Proving Temple's hypothesis for ¹A₁g, ³E₁u and ¹E₁u in H₈⁶⁺ (regular octagon, R = 2 bohr)

Two electrons move in the continuum around fixed nuclei: H(1), H(2), H(3), H(4), H(5), H(6), H(7) and H(8) go round a regular octagon of side R, where R = 2. In atomic units Ĥ = h₁ + h₂ + 1/r₁₂, with h = −∇²/2 − 1/r_H(1) − 1/r_H(2) − 1/r_H(3) − 1/r_H(4) − 1/r_H(5) − 1/r_H(6) − 1/r_H(7) − 1/r_H(8). Energies omit the nuclear repulsion, 8·1/2 + 8·1/3.696 + 8·1/4.828 + 4·1/5.226 ≈ 8.587. The point group is D8h, with H(1) at (2.61, 0, 0) and the others placed by symmetry. In each of the sectors ¹A₁g (totally symmetric), ³E₁u (transforming like x) and ¹E₁u, the levels are E₀ ≤ E₁ ≤ …, with each multiplet counted once. How much repulsion must a bound on E₁ keep for Temple's inequality to bound E₀?

Bounds are rounded outwards (lower ones and ρ down, upper ones up). Gaps and widths come from the printed numbers, and the gaps are rounded up.

For a normalized ψ of K symmetrized correlated Gaussians, λ = ⟨Ĥ⟩ is an upper bound and r = (Ĥ − λ)ψ is the residual. If λ < ρ ≤ E₁, then (Ĥ − E₀)(Ĥ − ρ) ≥ 0, which gives Temple's E₀ ≥ λ − ‖r‖²/(ρ − λ). Even with half its kinetic energy, h is certified to stay above −4.4. So with T the electrons' kinetic energy and any s > 0, Ĥ + c ≥ (T + s)/2 for c = 8.8 + s/2. Dividing the product by Ĥ + c discounts the residual's short wavelengths, and gives the weighted bound E₀ ≥ λ − μ(ρ + c)/(ρ − λ) for a certified μ ≥ 2⟨r|(T + s)⁻¹|r⟩. Both norms are rounded up far enough to cover the rounding of λ.

The states of h below −1.29 are counted by the eigenvalues above 1 of its Birman–Schwinger kernel. Expanding that in 2280 Sturmians, with a bound on the rest, shows that eigenvalue number 26 is at most 0.992, so there are only 25: 4×a₁g + 3×e₁u + 2×e₂g + e₃u + 3×a₂u + e₁g + b₁g + e₂u + b₂g. Gaussian orbitals |i⟩ approximate those, and e₁g + e₁u + b₁g more allow for correlation. Bounds on their residuals prove h ≥ Σ eᵢ|i⟩⟨i| − 1.29(1 − P), where P projects on all 30. These are the main ones used below, with their radius about the centre of charge and their e:

orbital | √⟨r²⟩ | e
1a₁g | 2.38 | −2.9476
1e₁u | 2.60 | −2.7799
1e₂g | 2.79 | −2.4806
2a₁g | 2.45 | −2.1493
1e₃u | 3.0 | −2.0973
1b₁g | 3.1 | −1.7816
2e₁u | 3.4 | −1.7155
2e₂g | 4.3 | −1.4288

Without repulsion a configuration has its bare energy, the sum of its e. A state with an electron outside P is only known to lie above −2.9476 − 1.29 = −4.2376, a ceiling on every bound from these orbitals. Bazley's projection restores part of the repulsion: by Cauchy–Schwarz, 1/r₁₂ is at least the operator that is (Q r₁₂ Q)⁻¹ on a set Q of configurations and 0 elsewhere, so that replacement lowers every level. A bound is set either by an eigenvalue of the matrix inside Q or by something left outside. Q starts from the lowest two configurations. Each later step adds the lowest one outside if that holds the bound down, and otherwise the one that gains most at that step. The first few give a certificate: with their bare energies D on a diagonal and a rounded matrix M ≥ Q r₁₂ Q, completing squares in D + M⁻¹ − x leaves as many negative ones as there are eigenvalues below x. That is done with the exact M⁻¹ and shown rounded, without terms under 0.0005, and rounding M and x can leave it a little below the table's row for the same configurations. The conclusions use each table's last row, and not these short certificates. Each table also shows how far below λ the two bounds on E₀ fall with that ρ, rounded up.

¹A₁g has 4·5/2 (a₁g⊗a₁g) + 4·5/2 (e₁u⊗e₁u) + 2·3/2 (e₂g⊗e₂g) + 1·2/2 (e₃u⊗e₃u) + 3·4/2 (a₂u⊗a₂u) + 2·3/2 (e₁g⊗e₁g) + 2·3/2 (b₁g⊗b₁g) + 1·2/2 (e₂u⊗e₂u) + 1·2/2 (b₂g⊗b₂g) = 38 configurations. With K = 64 (42 s), λ = −5.556001, ‖r‖² = 0.0256, s = 2, c = 9.8 and μ = 3.32×10⁻⁵.

added to Q | its bare energy | ρ set by | ρ | ρ − λ | Temple gap | weighted gap
nothing |  | (1e₁u)² | −5.560 | −0.003999 | no bound | no bound
(1a₁g)² | −2.9476 − 2.9476 = −5.8952 | (1e₁u)² | −5.560 | −0.003999 | no bound | no bound
(1e₁u)² | −2.7799 − 2.7799 = −5.5598 | Q's matrix | −5.170 | 0.386001 | 0.0664 | 0.000399
(1e₂g)² | −2.4806 − 2.4806 = −4.9612 | Q's matrix | −5.152 | 0.404001 | 0.0634 | 0.000382
1e₁u 2e₁u | −2.7799 − 1.7155 = −4.4954 | Q's matrix | −5.147 | 0.409001 | 0.0626 | 0.000378
(1e₃u)² | −2.0973 − 2.0973 = −4.1946 | Q's matrix | −5.144 | 0.412001 | 0.0622 | 0.000376
(2a₁g)² | −2.1493 − 2.1493 = −4.2986 | Q's matrix | −5.142 | 0.414001 | 0.0619 | 0.000374
all 38 |  | Q's matrix | −5.131 | 0.425001 | 0.0603 | 0.000365

In this order it takes two configurations to lift ρ above λ. For the first three, with x = −5.155:

rows of M | rows of M⁻¹, to four decimals | diagonal of D + M⁻¹ − x
3.11  −1.09  −0.16 | 0.3734  0.1401  0.0529 | −0.3668
−1.09  3.26  −0.94 | 0.1401  0.3841  0.1059 | −0.0207
−0.16  −0.94  3.62 | 0.0529  0.1059  0.3061 | 0.4999

The quadratic form is about 0.500(v₃ + 0.106v₁ + 0.212v₂)² − 0.372(v₁ − 0.346v₂)² + 0.0015v₂². Outside Q nothing is below 1a₁g 2a₁g at −5.0969, so E₁ ≥ −5.155, against the table's −5.152.

³E₁u has 4·4 (a₁g⊗e₁u) + 4·2 (e₁u⊗e₂g) + 2·1 (e₂g⊗e₃u) + 1·2 (e₃u⊗b₁g) + 1·1 (e₃u⊗b₂g) + 3·2 (a₂u⊗e₁g) + 2·1 (e₁g⊗e₂u) = 37 configurations. With K = 128 (130 s), λ = −5.4629237, ‖r‖² = 0.0174, s = 2, c = 9.8 and μ = 7.69×10⁻⁶.

added to Q | its bare energy | ρ set by | ρ | ρ − λ | Temple gap | weighted gap
nothing |  | 1e₁u 1e₂g | −5.261 | 0.2019237 | 0.0862 | 0.0001729
1a₁g 1e₁u | −2.9476 − 2.7799 = −5.7275 | 1e₁u 1e₂g | −5.261 | 0.2019237 | 0.0862 | 0.0001729
1e₁u 1e₂g | −2.7799 − 2.4806 = −5.2605 | Q's matrix | −4.964 | 0.4989237 | 0.0349 | 0.0000746
1e₂g 1e₃u | −2.4806 − 2.0973 = −4.5779 | Q's matrix | −4.952 | 0.5109237 | 0.0341 | 0.0000730
1e₁u 2e₂g | −2.7799 − 1.4288 = −4.2087 | Q's matrix | −4.950 | 0.5129237 | 0.0340 | 0.0000728
1e₂g 2e₁u | −2.4806 − 1.7155 = −4.1961 | Q's matrix | −4.947 | 0.5159237 | 0.0338 | 0.0000724
1e₃u 1b₁g | −2.0973 − 1.7816 = −3.8789 | Q's matrix | −4.947 | 0.5159237 | 0.0338 | 0.0000724
all 37 |  | Q's matrix | −4.944 | 0.5189237 | 0.0336 | 0.0000720

Dropping the repulsion already gives ρ > λ. For the first three, with x = −4.953:

rows of M | rows of M⁻¹, to four decimals | diagonal of D + M⁻¹ − x
4.03  −0.71  −0.08 | 0.2585  0.0565  0.0192 | −0.5160
−0.71  3.56  −0.92 | 0.0565  0.3121  0.0772 | 0.0046
−0.08  −0.92  3.78 | 0.0192  0.0772  0.2837 | 0.6588

The quadratic form is about 0.659(v₃ + 0.029v₁ + 0.117v₂)² − 0.517(v₁ − 0.105v₂)² + 0.0013v₂². Outside Q nothing is below 1e₁u 2a₁g at −4.9292, so E₁ ≥ −4.953, against the table's −4.952.

¹E₁u has 4·4 (a₁g⊗e₁u) + 4·2 (e₁u⊗e₂g) + 2·1 (e₂g⊗e₃u) + 1·2 (e₃u⊗b₁g) + 1·1 (e₃u⊗b₂g) + 3·2 (a₂u⊗e₁g) + 2·1 (e₁g⊗e₂u) = 37 configurations. With K = 128 (130 s), λ = −5.293553, ‖r‖² = 0.0218, s = 2, c = 9.8 and μ = 1.55×10⁻⁵.

added to Q | its bare energy | ρ set by | ρ | ρ − λ | Temple gap | weighted gap
nothing |  | 1e₁u 1e₂g | −5.261 | 0.032553 | 0.670 | 0.002162
1a₁g 1e₁u | −2.9476 − 2.7799 = −5.7275 | 1e₁u 1e₂g | −5.261 | 0.032553 | 0.670 | 0.002162
1e₁u 1e₂g | −2.7799 − 2.4806 = −5.2605 | 1e₁u 2a₁g | −4.930 | 0.363553 | 0.0600 | 0.000208
1e₁u 2a₁g | −2.7799 − 2.1493 = −4.9292 | Q's matrix | −4.898 | 0.395553 | 0.0552 | 0.000193
1e₂g 1e₃u | −2.4806 − 2.0973 = −4.5779 | Q's matrix | −4.878 | 0.415553 | 0.0525 | 0.000184
1e₁u 2e₂g | −2.7799 − 1.4288 = −4.2087 | Q's matrix | −4.875 | 0.418553 | 0.0521 | 0.000183
1e₃u 1b₁g | −2.0973 − 1.7816 = −3.8789 | Q's matrix | −4.872 | 0.421553 | 0.0518 | 0.000182
all 37 |  | Q's matrix | −4.861 | 0.432553 | 0.0504 | 0.000177

Dropping the repulsion already gives ρ > λ. For the first three, with x = −4.902:

rows of M | rows of M⁻¹, to four decimals | diagonal of D + M⁻¹ − x
2.49  −0.95  0.05 | 0.4486  0.1236  0.0093 | −0.3769
−0.95  3.48  −0.42 | 0.1236  0.3261  0.0414 | −0.0324
0.05  −0.42  3.16 | 0.0093  0.0414  0.3218 | 0.2946

The quadratic form is about −0.377(v₁ − 0.328v₂ − 0.025v₃)² + 0.295(v₃ + 0.151v₂)² + 0.0014v₂². Outside Q nothing is below 1a₁g 2e₁u at −4.6631, so E₁ ≥ −4.902, against the table's −4.898.

Below, E₀ is enclosed by λ and the smallest gap. Separate Ritz calculations bound E₁ from above. The width of E₀'s enclosure is given relative to the ionization energy (the ion's ground energy, from a separate trial function, less this level's upper bound: −2.947 + 5.556 = 2.609 for ¹A₁g, −2.947 + 5.462 = 2.515 for ³E₁u, −2.947 + 5.293 = 2.346 for ¹E₁u).

sector | leading configurations of E₀ → E₁ (uncertified) | E₀ | width | E₁ | E₁ − E₀
¹A₁g | (1a₁g)² (86%) → (1e₁u)² (77%) | [−5.556366, −5.556001] | 0.014% | [−5.131, −5.112] | [0.425, 0.445]
³E₁u | 1a₁g 1e₁u (98%) → 1e₁u 1e₂g (96%) | [−5.4629957, −5.4629237] | 0.0029% | [−4.944, −4.934] | [0.518, 0.529]
¹E₁u | 1a₁g 1e₁u (84%) → 1e₁u 1e₂g (75%) | [−5.293730, −5.293553] | 0.0075% | [−4.861, −4.826] | [0.432, 0.468]

The lowest triplet is ³E₁u, as the same methods give ³A₂g ≥ −5.2582, ³E₂g ≥ −5.1276, ³E₃u ≥ −5.0278 and at least −4.7711 in every other sector.